Anisotropic two-photon Rabi model with a Stark term: which of two sectors lies lower

A doublet (σz = ±1, σ₊ = σ₋† = |↑⟩⟨↓|) couples to an untruncated oscillator a. In units of a's quantum,
H = a†a + σz + 0.1σz a†a + 0.6(a²σ₊ + a†²σ₋) + 0.2(a†²σ₊ + a²σ₋).
E₁ is the lowest energy among the states that H connects to |0,↓⟩ (no quanta), and E₂ the same for |0,↑⟩. Enclose E₂ − E₁.

Bounds are rounded outwards (lower ones down, upper ones up), and pivots are rounded down. Gaps come from the printed numbers.

First sector. a²σ₊ annihilates |0,↓⟩, and a†²σ₊ and a†²σ₋ alternately generate |0,↓⟩, |2,↑⟩, |4,↓⟩, |6,↑⟩, |8,↓⟩, …. In this chain d(n) = ⟨n|H|n⟩ and β(n) = ⟨n−1|H|n⟩², counting sites from 0.
|4j,↓⟩: d(2j) = 4j − 1 − 0.1(4j) = 3.6j − 1, β(2j) = 0.36(4j)(4j−1).
|4j+2,↑⟩: d(2j+1) = (4j+2) + 1 + 0.1(4j+2) = 4.4j + 3.2, β(2j+1) = 0.04(4j+2)(4j+1).
Thus d = −1, 3.2, 2.6, 7.6, 6.2, 12, 9.8, 16.4, … and β = 0, 0.08, 4.32, 1.2, 20.16, 3.6, 47.52, 7.28, ….

Second sector. a²σ₋ annihilates |0,↑⟩, and a†²σ₋ and a†²σ₊ alternately generate |0,↑⟩, |2,↓⟩, |4,↑⟩, |6,↓⟩, |8,↑⟩, ….
|4j,↑⟩: d(2j) = 4j + 1 + 0.1(4j) = 4.4j + 1, β(2j) = 0.04(4j)(4j−1).
|4j+2,↓⟩: d(2j+1) = (4j+2) − 1 − 0.1(4j+2) = 3.6j + 0.8, β(2j+1) = 0.36(4j+2)(4j+1).
Thus d = 1, 0.8, 5.4, 4.4, 9.8, 8, 14.2, 11.6, … and β = 0, 0.72, 0.48, 10.8, 2.24, 32.4, 5.28, 65.52, ….

In the first sector, ψ = (20, −2, 1) has Σψ² = 405 and Σdψ² = −400 + 12.8 + 2.6 = −384.6, and the links subtract 2(40√0.08 + 2√4.32) ≥ 30.94, so ⟨H⟩ ≤ (−384.6 − 30.94)/405 ≤ −1.026. For any weight q > 0, a link can lower the energy by at most qψ(n)² + (β/q)ψ(n−1)², by a completed square. So H ≥ diag R, with R(n) = d(n) − q(n) − β(n+1)/q(n+1) and q(0) = 0. In the second sector, q(2j) = 0.5(4j) and q(2j+1) = 0.64(4j+2) give
R(2j) = 4.4j + 1 − 0.5(4j) − 0.5625(4j+1) = 0.15j + 0.4375,
R(2j+1) = 3.6j + 0.8 − 0.64(4j+2) − 0.08(4j+3) = 0.72j − 0.72.
Beyond site 3, R(n) ≥ R(5) = 0.72 ≥ x = −0.06, so there the pivots of H − x, eliminated inwards by p(n) = d(n) − x − β(n+1)/p(n+1), are at least q(n). From q(4) = 4, rounding down:
p(3): 4.46 − 2.24/4 → 3.9
p(2): 5.46 − 10.8/3.9 → 2.69
p(1): 0.86 − 0.48/2.69 → 0.681
p(0): 1.06 − 0.72/0.681 → 0.002
All are positive, so E₂ ≥ −0.06 > −1.026 ≥ E₁.

Conversely, for E₂, ψ = (41, −50, 11, −8) has Σψ² = 4366 and Σdψ² = 1681 + 2000 + 653.4 + 281.6 = 4616, and the links subtract 2(2050√0.72 + 550√0.48 + 88√10.8) ≥ 4819.4, so ⟨H⟩ ≤ (4616 − 4819.4)/4366 ≤ −0.046. For E₁, q(2j) = 0.8(4j) and q(2j+1) = 0.64(4j+2) give
R(2j) = 3.6j − 1 − 0.8(4j) − 0.0625(4j+1) = 0.15j − 1.0625,
R(2j+1) = 4.4j + 3.2 − 0.64(4j+2) − 0.45(4j+3) = 0.04j + 0.57.
Beyond site 3, R(n) ≥ R(4) = −0.7625 ≥ x = −1.029, and from q(4) = 6.4:
p(3): 8.629 − 20.16/6.4 → 5.479
p(2): 3.629 − 1.2/5.479 → 3.409
p(1): 4.229 − 4.32/3.409 → 2.961
p(0): 0.029 − 0.08/2.961 → 0.001
Hence 0.966 ≤ E₂ − E₁ ≤ −0.046 + 1.029 = 0.983.

With more digits, and the two gaps' sum relative to the splitting of about 0.972:
last site kept | E₁ | E₂ | both gaps/splitting | decided | time
1 | [−1.0278, −1.0189] | [−0.10, 0.05] | 0.16 | yes | 7 ms
2 | [−1.0274, −1.0263] | [−0.061, −0.005] | 0.059 | yes | 9 ms
4 | [−1.027017, −1.026987] | [−0.0563, −0.0509] | 0.0056 | yes | 8 ms
5 | [−1.0270096, −1.0270005] | [−0.05512, −0.05429] | 8.6e-4 | yes | 8 ms
7 | [−1.02700874, −1.02700840] | [−0.054878, −0.054826] | 5.4e-5 | yes | 8 ms
So 0.972130 ≤ E₂ − E₁ ≤ 0.972183 from the last row, against 1.8 without the coupling. The last row's upper states have ⟨a†a⟩ ≈ 0.0326 and ⟨σz⟩ ≈ −0.982, against ⟨a†a⟩ ≈ 1.45 and ⟨σz⟩ ≈ −0.188 (uncertified).

With the couplings scaled by λ:
λ | E₂ − E₁
0.25 | [1.66, 1.67]
0.5 | [1.45, 1.46]
0.75 | [1.22, 1.23]
1 | [0.972, 0.973]